Quantum free energy of three quartic wells in a row at T = 1/2

With ħ and Boltzmann's constant 1, H = (p_x² + p_y² + p_z²)/2 + V on the whole of space, and V = −(1/2)x² − (1/4)xy − (1/2)y² − (1/4)yz − (1/2)z² + x⁴ + y⁴ + z⁴. Bound F = −T ln Z, where Z = tr e^(−H/T).

Bounds are rounded outwards (lower ones down, upper ones up), and the gaps between them come from the printed numbers, unless stated otherwise.

Take a Gaussian state centred at 0 with covariances [8/25, 0, 0; 0, 8/25, 0; 0, 0, 8/25] in position and [9/10, 0, 0; 0, 9/10, 0; 0, 0, 9/10] in momentum. By Wick, ⟨x⁴⟩ = 192/625, ⟨y⁴⟩ = 192/625, ⟨z⁴⟩ = 192/625, ⟨x²⟩ = 8/25, ⟨xy⟩ = 0, ⟨y²⟩ = 8/25, ⟨yz⟩ = 0 and ⟨z²⟩ = 8/25, so ⟨H⟩ = 27/20 + 192/625 + 192/625 + 192/625 − 4/25 − 4/25 − 4/25 = 4479/2500. The covariances' product has eigenvalues (n + ½)² = 36/125, 36/125, 36/125, and those Bose occupations give the entropy S = Σ[(n + 1)ln(n + 1) − n ln n] ≈ 0.4755. Any state has ⟨H⟩ − TS ≥ F (Gibbs–Bogoliubov), so F ≤ 1.5539.

Oscillator states |n,m,l⟩ of frequencies 5/3, 5/3 and 5/3 have ⟨H⟩ = (27/50)n² + (27/50)m² + (27/50)l² + (161/150)n + (161/150)m + (161/150)l + 161/100, whose lowest values are 1.610, 3.223, 3.223, 3.223, 4.837, 4.837, 4.837. By Peierls's inequality their Boltzmann factors sum to at most Z, so all those with n, m, l ≤ 9 together give F ≤ 1.5514.

From below, V = (9/14)x² − (1/4)xy + (9/14)y² − (1/4)yz + (9/14)z² − 48/49 + P with P = (x² − 4/7)² + (y² − 4/7)² + (z² − 4/7)² ≥ 0. Dropping P lowers every level, and leaves a harmonic well with floor −48/49, Hessian [9/7, −1/4, 0; −1/4, 9/7, −1/4; 0, −1/4, 9/7] and ω² = (36 − 7√2)/28, 9/7, (36 + 7√2)/28. The floor plus Σ T ln(2 sinh(ω/2T)), about −0.97959 + 0.40441 + 0.51230 + 0.59997, gives F ≥ 0.5370.

Another split, picked for its gap in a larger basis, is V = (7/2)x² − (1/4)xy + (7/2)y² − (1/4)yz + (7/2)z² − 12 + P with P = (x² − 2)² + (y² − 2)² + (z² − 2)². Now keep P, and let Π project on the harmonic well's states of few quanta. The levels of ΠHΠ bound F from above. Replacing P by the smaller PΠ(ΠPΠ)⁻¹ΠP (Bazley–Fox) bounds it from below, and changes only finitely many harmonic levels, so the rest sum exactly. Gaps are relative to the estimated mean energy above V's minimum, Δ ≈ 2.10.
quanta | states | F ≥ | F ≤ | gap/Δ | time
1 | 4 | −3.686 | 1.958 | 269% | <0.01 s
2 | 10 | −1.380 | 1.550 | 140% | 0.01 s
3 | 20 | 0.755 | 1.508 | 36% | 0.02 s
4 | 35 | 1.430 | 1.477 | 2.2% | 0.04 s
6 | 84 | 1.4643 | 1.4669 | 0.12% | 0.1 s
8 | 165 | 1.46546 | 1.46573 | 0.013% | 0.4 s
11 | 364 | 1.465563 | 1.465580 | 0.00081% | 2 s
14 | 680 | 1.4655692 | 1.4655698 | 2.9×10⁻⁵% | 5 s
With 84 states the first levels lie in [1.5395, 1.5404], [2.92, 2.94], [3.04, 3.06], [3.15, 3.17], [4.41, 4.43], [4.53, 4.55], [4.63, 4.66]. With the first split, 84 states would leave an unrounded gap of 2.2% of Δ. That split's harmonic bound beats the first row's lower bound.

These are the bounds on F over a range of temperatures, with each simple method's parameters chosen anew.
T | harmonic: F ≥ | 680 states | Gaussian: F ≤ | Peierls: F ≤
1 | −0.385 | [0.868, 0.869] | 1.041 | 1.010
1/2 | 0.537 | [1.465, 1.466] | 1.554 | 1.552
1/4 | 0.716 | [1.537, 1.538] | 1.609 | 1.609
1/8 | 0.733 | [1.539, 1.540] | 1.611 | 1.610